# Completing a square for each off-diagonal term: one As–F σ bond and one lone pair of AsF at 1.79 Å

AsF, with its nuclei 1.79 Å apart along z. We keep 4 electrons in 3 localized RHF/def2-TZVP orbitals, and freeze the other 38. Filled in the mean field: 1 = s(As), 2 = σ(As–F). Empty: 3 = σ*(As–F). Only the repulsion integrals that round to at least 20 millihartree in size are kept, and the mean field of the others is included in h.

H = Σ h_pq E_pq + ½ Σ (pq|rs) (E_pq E_rs − δ_qr E_ps), where E_pq = a†_p↑ a_q↑ + a†_p↓ a_q↓. It is defined by these rounded integrals, in units of 5 millihartree, with h_pq = h_qp and (pq|rs) = (qp|rs) = (rs|pq). Any others are zero.
h11 = −357, h22 = −507, h33 = −275, h12 = −32, h13 = −29, h23 = 24
(11|11) = 93, (11|22) = 61, (11|33) = 73, (22|22) = 182, (22|33) = 98, (33|33) = 79
(13|13) = 12, (23|23) = 23
(11|13) = −4, (11|23) = 9, (22|12) = 5, (22|13) = 17, (22|23) = −38, (33|13) = 5, (33|23) = −6
(12|13) = 4

Proved bounds are rounded outwards, the gaps between them come from the printed numbers, and a number after “at most” is rounded up. Means, estimates and other approximate numbers below are rounded one at a time, so a list of them can miss its exact total in the last digit, and one that shows as zero may just be small. The bounds and gains that are used to compare choices come from unrounded coefficients, so a proof with rounded ones can differ from them. Choices that are combined are tuned again together, so their gains do not simply add.

The aim is to bound the lowest energy E with two up and two down electrons from below, by using the Cauchy–Schwarz inequality to trade every term that moves electrons for terms that only count them.

## A trial state

H is small enough to diagonalize numerically, so we use the ground state and its energy to choose a short trial state, allowing up to nine configurations and 30 determinants in all. For an upper bound, mix these configurations, where |↑↓2⟩ means a†_1↑ a†_2↓ a†_3↑ a†_3↓ acting on the vacuum, and so on:
φ1 = |220⟩
φ2 = |202⟩
φ3 = |022⟩
φ4 = |↑↓2⟩ − |↓↑2⟩
The determinant |220⟩ has the energy −2·357 − 2·507 + 93 + 182 + 4·61 = −1209. By the Slater–Condon rules, the lower triangle of ⟨φi|H + 1209|φj⟩ is
φ1: 0
φ2: 23, 385
φ3: 12, 0, 252
φ4: 0, −64, −54, 484
Take ψ = 100 φ1 − 6 φ2 − 5 φ3 − φ4. Then ⟨ψ|H + 1209|ψ⟩ = −20264 and ⟨ψ|ψ⟩ = 10063, so E ≤ −1209 − 20264/10063 ≤ −1211.01.

## The terms to pay for

Write a1 = a_1↑ and b1 = a_1↓, x1 = a1†a1 and y1 = b1†b1 for their occupations, x1′ = 1 − x1, and so on. Let D be the part of H that is diagonal in these occupations. The ground state can be taken even or odd under reversing all spins. Then a term and its mirror image have the same mean, so we add their coefficients, and we average over each determinant and its mirror image. Measured from −1209, D has the values
|220⟩ 0, |↑2↓⟩ 113, |2↑↓⟩ 160, |↑↓2⟩ 242, |022⟩ 252, |202⟩ 385

The amplitude of a single hop can depend on the other occupations. Wherever the hop can act, we can rewrite it by using x + x′ = 1 and the fixed numbers of electrons: the x′ add up to 1 and the y′ add up to 1. We choose the form whose pieces will be cheapest, which usually means factors that are rarely 1 in ψ:
a2†a1: −64 + 10 y2 becomes −54 y1′ − 64 y2′ − 54 y3′
a3†a1: −58 − 8 y1 + 34 x2 + 34 y2 + 10 y3 becomes 20 y1′ − 22 y2′ + 2 y3′
a3†a2: 48 + 10 x1 + 18 y1 − 76 y2 − 12 y3 becomes −30 y1′ + 64 y2′

The rest of H is then Σ t (X + X†), with these terms.

| term | X | t | 2t ⟨X⟩ in ψ |
| --- | --- | --- | --- |
| 1 | a1†b3†b1a2 | 8 | 0.00 |
| 2 | a1†b3†b1a3 | 12 | 0.00 |
| 3 | a2†b3†b1a1 | 8 | 0.00 |
| 4 | a2†b3†b2a3 | 23 | 0.00 |
| 5 | a3†b3†b1a1 | 12 | −1.19 |
| 6 | a3†b3†b2a2 | 23 | −2.74 |
| 7 | y1′a2†a1 | −54 | −0.05 |
| 8 | y2′a2†a1 | −64 | −0.08 |
| 9 | y3′a2†a1 | −54 | 0.00 |
| 10 | y1′a3†a1 | 20 | 0.00 |
| 11 | y2′a3†a1 | −22 | 0.00 |
| 12 | y3′a3†a1 | 2 | 0.00 |
| 13 | y1′a3†a2 | −30 | 0.00 |
| 14 | y2′a3†a2 | 64 | 0.00 |

## Choosing how to factor each term

If X = ±A†B, and α and β are positive with αβ ≥ t², then
α A†A + β B†B + t (X + X†) = (αA ± tB)†(αA ± tB)/α + (β − t²/α) B†B ≥ 0.
So the term can be traded for −α A†A − β B†B, which is diagonal. In a state where these two have the means p and q, the best ratio is α/β = q/p, and the trade costs 2|t| √(pq). We want the factoring with the smallest pq, among those with at most two fermion operators in each factor. To estimate p and q, use ψ, adding 0.001 to the probability of every determinant, without normalizing again, so that none is free.

Term 4, a2†b3†b2a3:
(b3a2)†(b2a3): ⟨x2y3⟩ ≈ 0.0066 and ⟨x3y2⟩ ≈ 0.0066, which costs about 0.30
−(b2†a2)†(b3†a3): ⟨x2y2′⟩ ≈ 0.002 and ⟨x3y3′⟩ ≈ 0.002, which costs about 0.09
(a3†a2)†(b3†b2): ⟨x2x3′⟩ ≈ 0.9967 and ⟨y2y3′⟩ ≈ 0.9967, which costs about 45.85
(b2†b3)†(a2†a3): ⟨y2′y3⟩ ≈ 0.0067 and ⟨x2′x3⟩ ≈ 0.0067, which costs about 0.31
−(a3†b3)†(a2†b2): ⟨x3′y3⟩ ≈ 0.002 and ⟨x2′y2⟩ ≈ 0.002, which costs about 0.09
(a3†b2†)†(a2†b3†): ⟨x3′y2′⟩ ≈ 0.001 and ⟨x2′y3′⟩ ≈ 0.001, which costs about 0.05
Take (a3†b2†)†(a2†b3†).

Term 6, a3†b3†b2a2:
(b3a3)†(b2a2): ⟨x3y3⟩ ≈ 0.01026 and ⟨x2y2⟩ ≈ 1.00022, which costs about 4.66
−(b2†a3)†(b3†a2): ⟨x3y2′⟩ ≈ 0.00568 and ⟨x2y3′⟩ ≈ 0.99574, which costs about 3.46
(a2†a3)†(b3†b2): ⟨x2′x3⟩ ≈ 0.00668 and ⟨y2y3′⟩ ≈ 0.99674, which costs about 3.75
(b2†b3)†(a3†a2): ⟨y2′y3⟩ ≈ 0.00668 and ⟨x2x3′⟩ ≈ 0.99674, which costs about 3.75
−(a2†b3)†(a3†b2): ⟨x2′y3⟩ ≈ 0.00568 and ⟨x3′y2⟩ ≈ 0.99574, which costs about 3.46
(a2†b2†)†(a3†b3†): ⟨x2′y2′⟩ ≈ 0.00458 and ⟨x3′y3′⟩ ≈ 0.99474, which costs about 3.10
Take (a2†b2†)†(a3†b3†).

Term 8, y2′a2†a1:
(b2†a2)†(b2†a1): ⟨x2y2′⟩ ≈ 0.002 and ⟨x1y2′⟩ ≈ 0.006, which costs about 0.44
−(a1†b2†)†(a2†b2†): ⟨x1′y2′⟩ ≈ 0.001 and ⟨x2′y2′⟩ ≈ 0.005, which costs about 0.29
(y2′)†(a2†a1): ⟨y2′⟩ ≈ 0.006677 and ⟨x1x2′⟩ ≈ 0.006677, which costs about 0.85
(a1†a2)†(y2′): ⟨x1′x2⟩ ≈ 0.0056 and ⟨y2′⟩ ≈ 0.0067, which costs about 0.78
Take −(a1†b2†)†(a2†b2†).

Term 9, y3′a2†a1:
(b3†a2)†(b3†a1): ⟨x2y3′⟩ ≈ 0.9957 and ⟨x1y3′⟩ ≈ 0.9957, which costs about 107.54
−(a1†b3†)†(a2†b3†): ⟨x1′y3′⟩ ≈ 0.001 and ⟨x2′y3′⟩ ≈ 0.001, which costs about 0.11
(y3′)†(a2†a1): ⟨y3′⟩ ≈ 0.99674 and ⟨x1x2′⟩ ≈ 0.00668, which costs about 8.81
(a1†a2)†(y3′): ⟨x1′x2⟩ ≈ 0.005584 and ⟨y3′⟩ ≈ 0.996739, which costs about 8.06
Take −(a1†b3†)†(a2†b3†).

## Balancing the squares

Factor the other terms by the same rule. The bound will be the lowest value of what is left of D, so no determinant may be lowered too far. Each proof is tuned with a small margin for rounding and a slight preference for small α and β, which can lower its bound a little. With the ratios that suit ψ, |202⟩ would be left at about −15.3. Shifting the ratios numerically, to make the lowest value as high as possible, gives these.

| term | t | X | α A†A | β B†B | slack in ψ |
| --- | --- | --- | --- | --- | --- |
| 1 | 8 | (a2†b1†)†(a1†b3†) | 11 x2′y1′ | 5.82 x1′y3′ | 0.00 |
| 2 | 12 | (a3†b1†)†(a1†b3†) | 12 x3′y1′ | 12 x1′y3′ | 0.00 |
| 3 | 8 | (a1†b1†)†(a2†b3†) | 3.43 x1′y1′ | 18.7 x2′y3′ | 0.01 |
| 4 | 23 | (a3†b2†)†(a2†b3†) | 23 x3′y2′ | 23 x2′y3′ | 0.00 |
| 5 | 12 | (a1†b1†)†(a3†b3†) | 223 x1′y1′ | 0.65 x3′y3′ | 0.01 |
| 6 | 23 | (a2†b2†)†(a3†b3†) | 346 x2′y2′ | 1.53 x3′y3′ | 0.02 |
| 7 | −54 | −(a1†b1†)†(a2†b1†) | 17.79 x1′y1′ | 164 x2′y1′ | 0.01 |
| 8 | −64 | −(a1†b2†)†(a2†b2†) | 241 x1′y2′ | 17 x2′y2′ | 0.01 |
| 9 | −54 | −(a1†b3†)†(a2†b3†) | 51.25 x1′y3′ | 56.9 x2′y3′ | 0.00 |
| 10 | 20 | −(a1†b1†)†(a3†b1†) | 9.03 x1′y1′ | 44.3 x3′y1′ | 0.02 |
| 11 | −22 | −(a1†b2†)†(a3†b2†) | 28.6 x1′y2′ | 16.93 x3′y2′ | 0.00 |
| 12 | 2 | −(a1†b3†)†(a3†b3†) | 82 x1′y3′ | 0.05 x3′y3′ | 0.05 |
| 13 | −30 | −(a2†b1†)†(a3†b1†) | 41.2 x2′y1′ | 21.85 x3′y1′ | 0.00 |
| 14 | 64 | −(a2†b2†)†(a3†b2†) | 22.27 x2′y2′ | 184 x3′y2′ | 0.08 |

What is left of D is
|220⟩ −2.23, |↑2↓⟩ −1.61, |2↑↓⟩ −1.265, |↑↓2⟩ −0.9, |022⟩ −1.25, |202⟩ −0.27
Its lowest value gives E ≥ −1209 − 2.23 = −1211.23. That is at most 0.22 below the upper bound. The slacks in the table account for 0.21, and determinants that are left above the lowest for 0.01.

## Looking for better squares

No ratios can do much better with these squares, because they can't rule out a mixture of determinants with about these probabilities, each including its mirror image, in which the terms lower the energy by as much as the squares allow:
|220⟩ 0.990, |↑2↓⟩ 0.0011, |2↑↓⟩ 0.0010, |↑↓2⟩ 0.00060, |022⟩ 0.0028, |202⟩ 0.0043
These are rounded, and any under 0.000001 are left out, so they may not add up to exactly 1.

A new square can help only if it rules that mixture out.
- Another factoring can help only if its pq is smaller for the mixture.
- Putting 1 = a†a + aa† between A† and B, for any spin orbital, gives factors with one more fermion operator, which lower fewer determinants.
- A square of two products lets its term lower the energy, whatever its sign in ψ. If the term doesn't really lower the energy, add a third product that cancels the other two on ψ. Its cross terms change other terms' coefficients.

For each term, we scan all the other factorings, and all the ways to insert 1 just once in its present factoring, to find which cost least for the mixture. We also scan the terms' factors for a third product that cancels well. The candidates are the most promising few of each kind, judged by their costs and by the terms' signs in ψ.

With the best unrounded ratios, the squares so far give about −1211.21. Here are the candidates that the scan picks, with costs from the unrounded probabilities, and each with the rise from that when all the ratios are balanced again (computed, not proved).
1. Factor some of term 2 as −(b1†a1)†(b3†a3). Its cost for the mixture goes from 0.01 to 0.02. Rise: 0.00.
2. Factor some of term 10 as (b1†a3)†(b1†a1). Its cost for the mixture goes from 0.05 to 0.07. Rise: 0.00.
3. Square a1†b1† − a3†b1† + 0.05 a3†b3† for term 10. That term's full cost for the mixture is 0.05, and it contributes 0.00 in ψ. Rise: 0.07.
4. Square a1†b2† + a3†b2† + 0.2 a1†b1† for term 11. That term's full cost for the mixture is 0.02, and it contributes 0.00 in ψ. Rise: 0.02.
5. Square a2†b1† + a3†b1† + 0.2 a1†b1† for term 13. That term's full cost for the mixture is 0.02, and it contributes 0.00 in ψ. Rise: 0.00.
We add them in turn, largest rise first, and keep up to four that each gain more than 0.03 plus 6% of the gap to the upper bound, both alone and on top of those already kept. If together they close less than 15% of that gap, we keep none.
Take candidate 3, for a bound of about −1211.14.

We scan again, and try five candidates, but none adds enough to keep. The best would raise the bound by about 0.01 (computed, not proved).

## The improved proof

With |A|² = A†A, subtract
20|a1†b1† − a3†b1† + 0.05 a3†b3†|², which takes 20 x1′y1′ + 20 x3′y1′ + 0.05 x3′y3′ from D
That leaves t = 11 for term 5, t = 0 for term 10 and t = 1 for term 12.

| term | t | X | α A†A | β B†B | slack in ψ |
| --- | --- | --- | --- | --- | --- |
| 1 | 8 | (a2†b1†)†(a1†b3†) | 7.21 x2′y1′ | 8.88 x1′y3′ | 0.00 |
| 2 | 12 | (a3†b1†)†(a1†b3†) | 12 x3′y1′ | 12 x1′y3′ | 0.00 |
| 3 | 8 | (a1†b1†)†(a2†b3†) | 3.24 x1′y1′ | 19.8 x2′y3′ | 0.01 |
| 4 | 23 | (a3†b2†)†(a2†b3†) | 23 x3′y2′ | 23 x2′y3′ | 0.00 |
| 5 | 11 | (a1†b1†)†(a3†b3†) | 212 x1′y1′ | 0.58 x3′y3′ | 0.01 |
| 6 | 23 | (a2†b2†)†(a3†b3†) | 349 x2′y2′ | 1.52 x3′y3′ | 0.02 |
| 7 | −54 | −(a1†b1†)†(a2†b1†) | 17.26 x1′y1′ | 169 x2′y1′ | 0.01 |
| 8 | −64 | −(a1†b2†)†(a2†b2†) | 255 x1′y2′ | 16.07 x2′y2′ | 0.01 |
| 9 | −54 | −(a1†b3†)†(a2†b3†) | 75.9 x1′y3′ | 38.42 x2′y3′ | 0.00 |
| 11 | −22 | −(a1†b2†)†(a3†b2†) | 27.8 x1′y2′ | 17.42 x3′y2′ | 0.00 |
| 12 | 1 | −(a1†b3†)†(a3†b3†) | 67 x1′y3′ | 0.02 x3′y3′ | 0.02 |
| 13 | −30 | −(a2†b1†)†(a3†b1†) | 27.03 x2′y1′ | 33.3 x3′y1′ | 0.00 |
| 14 | 64 | −(a2†b2†)†(a3†b2†) | 20.38 x2′y2′ | 201 x3′y2′ | 0.07 |

What is left of D is
|220⟩ −2.17, |↑2↓⟩ −1.54, |2↑↓⟩ −1.32, |↑↓2⟩ −1.02, |022⟩ −0.5, |202⟩ −0.45
Its lowest value gives E ≥ −1209 − 2.17 = −1211.17. That is at most 0.16 below the upper bound. The slacks in the table account for 0.15, the squares of three products for 0.00, and determinants that are left above the lowest for 0.01.

## Result

So −1211.17 ≤ E ≤ −1211.01 is proved for this Hamiltonian. The window is 0.16 wide (about 0.80 millihartree), against the 2.01 by which the upper bound lies below the lowest determinant. Diagonalizing in floating point gives E ≈ −1211.07, which isn't part of the proof.

# The same method for one empty orbital and two lone pairs of AsF at 3.70 Å

AsF, with its nuclei 3.70 Å apart along z. We keep 4 electrons in 3 localized RHF/def2-TZVP orbitals, and freeze the other 38. Filled in the mean field: 1 = s(As), 2 = p(F). Empty: 3 = p(As). Only the repulsion integrals that round to at least 10 millihartree in size are kept, and the mean field of the others is included in h.

H = Σ h_pq E_pq + ½ Σ (pq|rs) (E_pq E_rs − δ_qr E_ps), where E_pq = a†_p↑ a_q↑ + a†_p↓ a_q↓. It is defined by these rounded integrals, in units of 5 millihartree, with h_pq = h_qp and (pq|rs) = (qp|rs) = (rs|pq). Any others are zero.
h11 = −331, h22 = −273, h33 = −243, h12 = 3, h13 = −10, h23 = −12
(11|11) = 93, (11|22) = 34, (11|33) = 74, (22|22) = 136, (22|33) = 50, (33|33) = 70
(13|13) = 15, (23|23) = 18
(11|23) = −15, (22|13) = 5, (22|23) = 37, (33|13) = 2, (33|23) = −7
(12|13) = −5

The aim is to bound the lowest energy E with two up and two down electrons from below, by using the Cauchy–Schwarz inequality to trade every term that moves electrons for terms that only count them.

## A trial state

H is small enough to diagonalize numerically, so we use the ground state and its energy to choose a short trial state, allowing up to nine configurations and 30 determinants in all. For an upper bound, mix these configurations, where |2↑↓⟩ means a†_1↑ a†_1↓ a†_2↑ a†_3↓ acting on the vacuum, and so on:
φ1 = |220⟩
φ2 = |202⟩
φ3 = |2↑↓⟩ − |2↓↑⟩
φ4 = |022⟩
φ5 = |↑↓2⟩ − |↓↑2⟩
The determinant |220⟩ has the energy −2·331 − 2·273 + 93 + 136 + 4·34 = −843. By the Slater–Condon rules, the lower triangle of ⟨φi|H + 843|φj⟩ is
φ1: 0
φ2: 18, 124
φ3: 0, −88, 54
φ4: 15, 0, 10, 181
φ5: 0, 6, 6, 6, 144
Take ψ = 20 φ1 − 11 φ2 − 13 φ3 − φ4 + φ5. Then ⟨ψ|H + 843|ψ⟩ = −9273 and ⟨ψ|ψ⟩ = 862, so E ≤ −843 − 9273/862 ≤ −853.75.

## The terms to pay for

The ground state can be taken even or odd under reversing all spins. Then a term and its mirror image have the same mean, so we add their coefficients, and we average over each determinant and its mirror image. Measured from −843, D has the values
|220⟩ 0, |2↑↓⟩ 9, |↑↓2⟩ 72, |↑2↓⟩ 83, |202⟩ 124, |022⟩ 181

The amplitude of a single hop can depend on the other occupations. Wherever the hop can act, we can rewrite it by using x + x′ = 1 and the fixed numbers of electrons: the x′ add up to 1 and the y′ add up to 1. We choose the form whose pieces will be cheapest, which usually means factors that are rarely 1 in ψ:
a2†a1: 6 becomes 6 y1′ + 6 y2′ + 6 y3′
a3†a1: −20 + 10 x2 + 10 y2 + 4 y3 becomes 4 y1′ − 6 y2′
a3†a2: −24 − 20 x1 − 30 y1 + 74 y2 − 14 y3 becomes 16 y1′ − 88 y2′

The rest of H is then Σ t (X + X†), with these terms.

| term | X | t | 2t ⟨X⟩ in ψ |
| --- | --- | --- | --- |
| 1 | a1†b3†b1a2 | −10 | 0.00 |
| 2 | a1†b3†b1a3 | 15 | 0.00 |
| 3 | a2†b3†b1a1 | −10 | 0.30 |
| 4 | a2†b3†b2a3 | 18 | 7.06 |
| 5 | a3†b3†b1a1 | 15 | −0.70 |
| 6 | a3†b3†b2a2 | 18 | −9.19 |
| 7 | y1′a2†a1 | 6 | −0.01 |
| 8 | y2′a2†a1 | 6 | −0.15 |
| 9 | y3′a2†a1 | 6 | 0.00 |
| 10 | y1′a3†a1 | 4 | 0.00 |
| 11 | y2′a3†a1 | −6 | −0.18 |
| 12 | y1′a3†a2 | 16 | 0.00 |
| 13 | y2′a3†a2 | −88 | −29.20 |

## Choosing how to factor each term

Term 3, a2†b3†b1a1:
(b3a2)†(b1a1): ⟨x2y3⟩ ≈ 0.2024 and ⟨x1y1⟩ ≈ 1.0005, which costs about 9.00
−(b1†a2)†(b3†a1): ⟨x2y1′⟩ ≈ 0.00316 and ⟨x1y3′⟩ ≈ 0.66209, which costs about 0.91
(a1†a2)†(b3†b1): ⟨x1′x2⟩ ≈ 0.0053 and ⟨y1y3′⟩ ≈ 0.6631, which costs about 1.19
(b1†b3)†(a2†a1): ⟨y1′y3⟩ ≈ 0.0053 and ⟨x1x2′⟩ ≈ 0.3406, which costs about 0.85
−(a1†b3)†(a2†b1): ⟨x1′y3⟩ ≈ 0.0043 and ⟨x2′y1⟩ ≈ 0.3384, which costs about 0.76
(a1†b1†)†(a2†b3†): ⟨x1′y1′⟩ ≈ 0.00216 and ⟨x2′y3′⟩ ≈ 0.19706, which costs about 0.41
Take (a1†b1†)†(a2†b3†).

Term 6, a3†b3†b2a2:
(b3a3)†(b2a2): ⟨x3y3⟩ ≈ 0.148 and ⟨x2y2⟩ ≈ 0.469, which costs about 9.48
−(b2†a3)†(b3†a2): ⟨x3y2′⟩ ≈ 0.1435 and ⟨x2y3′⟩ ≈ 0.4660, which costs about 9.31
(a2†a3)†(b3†b2): ⟨x2′x3⟩ ≈ 0.3406 and ⟨y2y3′⟩ ≈ 0.6631, which costs about 17.11
(b2†b3)†(a3†a2): ⟨y2′y3⟩ ≈ 0.3406 and ⟨x2x3′⟩ ≈ 0.6631, which costs about 17.11
−(a2†b3)†(a3†b2): ⟨x2′y3⟩ ≈ 0.1435 and ⟨x3′y2⟩ ≈ 0.4660, which costs about 9.31
(a2†b2†)†(a3†b3†): ⟨x2′y2′⟩ ≈ 0.1414 and ⟨x3′y3′⟩ ≈ 0.4650, which costs about 9.23
Take (a2†b2†)†(a3†b3†).

Term 8, y2′a2†a1:
(b2†a2)†(b2†a1): ⟨x2y2′⟩ ≈ 0.1992 and ⟨x1y2′⟩ ≈ 0.3384, which costs about 3.12
−(a1†b2†)†(a2†b2†): ⟨x1′y2′⟩ ≈ 0.0022 and ⟨x2′y2′⟩ ≈ 0.1414, which costs about 0.21
(y2′)†(a2†a1): ⟨y2′⟩ ≈ 0.341 and ⟨x1x2′⟩ ≈ 0.341, which costs about 4.09
(a1†a2)†(y2′): ⟨x1′x2⟩ ≈ 0.0053 and ⟨y2′⟩ ≈ 0.3406, which costs about 0.51
Take −(a1†b2†)†(a2†b2†).

Term 13, y2′a3†a2:
(b2†a3)†(b2†a2): ⟨x3y2′⟩ ≈ 0.1435 and ⟨x2y2′⟩ ≈ 0.1992, which costs about 29.76
−(a2†b2†)†(a3†b2†): ⟨x2′y2′⟩ ≈ 0.1414 and ⟨x3′y2′⟩ ≈ 0.1971, which costs about 29.38
(y2′)†(a3†a2): ⟨y2′⟩ ≈ 0.3406 and ⟨x2x3′⟩ ≈ 0.6631, which costs about 83.64
(a2†a3)†(y2′): ⟨x2′x3⟩ ≈ 0.34059 and ⟨y2′⟩ ≈ 0.34059, which costs about 59.94
Take −(a2†b2†)†(a3†b2†).

## Balancing the squares

Factor the other terms by the same rule. With the ratios that suit ψ, |022⟩ would be left at about −143.3. Shifting the ratios numerically, to make the lowest value as high as possible, gives these.

| term | t | X | α A†A | β B†B | slack in ψ |
| --- | --- | --- | --- | --- | --- |
| 1 | −10 | (a2†b1†)†(a1†b3†) | 7.25 x2′y1′ | 13.8 x1′y3′ | 0.01 |
| 2 | 15 | (a3†b1†)†(a1†b3†) | 15 x3′y1′ | 15 x1′y3′ | 0.00 |
| 3 | −10 | (a1†b1†)†(a2†b3†) | 140 x1′y1′ | 0.72 x2′y3′ | 0.61 |
| 4 | 18 | (a3†b2†)†(a2†b3†) | 18 x3′y2′ | 18 x2′y3′ | 14.12 |
| 5 | 15 | (a1†b1†)†(a3†b3†) | 69.2 x1′y1′ | 3.26 x3′y3′ | 0.90 |
| 6 | 18 | (a2†b2†)†(a3†b3†) | 10 x2′y2′ | 32.4 x3′y3′ | 7.25 |
| 7 | 6 | −(a1†b1†)†(a2†b1†) | 4.3 x1′y1′ | 8.39 x2′y1′ | 0.00 |
| 8 | 6 | −(a1†b2†)†(a2†b2†) | 69 x1′y2′ | 0.53 x2′y2′ | 0.00 |
| 9 | 6 | −(a1†b3†)†(a2†b3†) | 163 x1′y3′ | 0.23 x2′y3′ | 0.05 |
| 10 | 4 | −(a1†b1†)†(a3†b1†) | 2.07 x1′y1′ | 7.73 x3′y1′ | 0.00 |
| 11 | −6 | −(a1†b2†)†(a3†b2†) | 117 x1′y2′ | 0.31 x3′y2′ | 0.02 |
| 12 | 16 | −(a2†b1†)†(a3†b1†) | 11.59 x2′y1′ | 22.1 x3′y1′ | 0.01 |
| 13 | −88 | −(a2†b2†)†(a3†b2†) | 148 x2′y2′ | 52.33 x3′y2′ | 1.84 |

What is left of D is
|220⟩ −35.66, |2↑↓⟩ −35.795, |↑↓2⟩ −34.615, |↑2↓⟩ −35.315, |202⟩ −34.53, |022⟩ −34.57
Its lowest value gives E ≥ −843 − 35.795 = −878.795. That is at most 25.05 below the upper bound. The slacks in the table account for 24.81, and determinants that are left above the lowest for 0.24.

## Looking for better squares

No ratios can do much better with these squares, because they can't rule out a mixture of determinants with about these probabilities, each including its mirror image, in which the terms lower the energy by as much as the squares allow:
|220⟩ 0.044, |2↑↓⟩ 0.810, |↑↓2⟩ 0.0021, |↑2↓⟩ 0.0011, |202⟩ 0.141, |022⟩ 0.0020
These are rounded, and any under 0.000001 are left out, so they may not add up to exactly 1.

With the best unrounded ratios, the squares so far give about −878.59. Here are the candidates that the scan picks, with costs from the unrounded probabilities, and each with the rise from that when all the ratios are balanced again (computed, not proved).
1. Square a1†b1† − a2†b3† + 1.1 a3†b2† for term 3. That term's full cost for the mixture is 0.58, and it contributes 0.30 in ψ. Rise: 0.00.
2. Square a3†b2† + a2†b3† + 2.4 a2†b2† for term 4. That term's full cost for the mixture is 14.58, and it contributes 7.06 in ψ. Rise: 23.59.
3. Factor some of term 7 as (b1†a2)†(b1†a1). Its cost for the mixture goes from 0.02 to 0.02. Rise: 0.00.
4. Factor some of term 10 as (b1†a3)†(b1†a1). Its cost for the mixture goes from 0.01 to 0.02. Rise: 0.00.
5. Square a2†b2† + a3†b2† + 2 a1†b2† for term 13. That term's full cost for the mixture is 42.08, and it contributes −29.20 in ψ. Rise: 0.00.
Take candidate 2, for a bound of about −855.00.

We scan again, and try five candidates, but none raises the bound by as much as 0.01 (computed, not proved).

## The improved proof

With |A|² = A†A, subtract
18|a3†b2† + a2†b3† + 2.4 a2†b2†|², which takes 18 x3′y2′ + 18 x2′y3′ + 103.68 x2′y2′ from D
That leaves t = 0 for term 4 and t = −1.6 for term 13.

| term | t | X | α A†A | β B†B | slack in ψ |
| --- | --- | --- | --- | --- | --- |
| 1 | −10 | (a2†b1†)†(a1†b3†) | 5.65 x2′y1′ | 17.7 x1′y3′ | 0.01 |
| 2 | 15 | (a3†b1†)†(a1†b3†) | 15 x3′y1′ | 15 x1′y3′ | 0.00 |
| 3 | −10 | (a1†b1†)†(a2†b3†) | 38.2 x1′y1′ | 2.62 x2′y3′ | 0.86 |
| 5 | 15 | (a1†b1†)†(a3†b3†) | 150 x1′y1′ | 1.5 x3′y3′ | 0.17 |
| 6 | 18 | (a2†b2†)†(a3†b3†) | 30.5 x2′y2′ | 10.63 x3′y3′ | 0.03 |
| 7 | 6 | −(a1†b1†)†(a2†b1†) | 2.54 x1′y1′ | 14.2 x2′y1′ | 0.01 |
| 8 | 6 | −(a1†b2†)†(a2†b2†) | 84 x1′y2′ | 0.43 x2′y2′ | 0.00 |
| 9 | 6 | −(a1†b3†)†(a2†b3†) | 96 x1′y3′ | 0.38 x2′y3′ | 0.07 |
| 10 | 4 | −(a1†b1†)†(a3†b1†) | x1′y1′ | 16 x3′y1′ | 0.00 |
| 11 | −6 | −(a1†b2†)†(a3†b2†) | 54 x1′y2′ | 0.67 x3′y2′ | 0.01 |
| 12 | 16 | −(a2†b1†)†(a3†b1†) | 9.05 x2′y1′ | 28.3 x3′y1′ | 0.01 |
| 13 | −1.6 | −(a2†b2†)†(a3†b2†) | 1.07 x2′y2′ | 2.4 x3′y2′ | 0.09 |

What is left of D is
|220⟩ −12.13, |2↑↓⟩ −12.035, |↑↓2⟩ −11.45, |↑2↓⟩ −11, |202⟩ −11.68, |022⟩ −10.74
Its lowest value gives E ≥ −843 − 12.13 = −855.13. That is at most 1.38 below the upper bound. The slacks in the table account for 1.26, the squares of three products for 0.00, and determinants that are left above the lowest for 0.10. Rounding accounts for the remaining 0.02.

## Result

So −855.13 ≤ E ≤ −853.75 is proved for this Hamiltonian. The window is 1.38 wide (about 6.9 millihartree), against the 10.75 by which the upper bound lies below the lowest determinant. Diagonalizing in floating point gives E ≈ −853.78, which isn't part of the proof.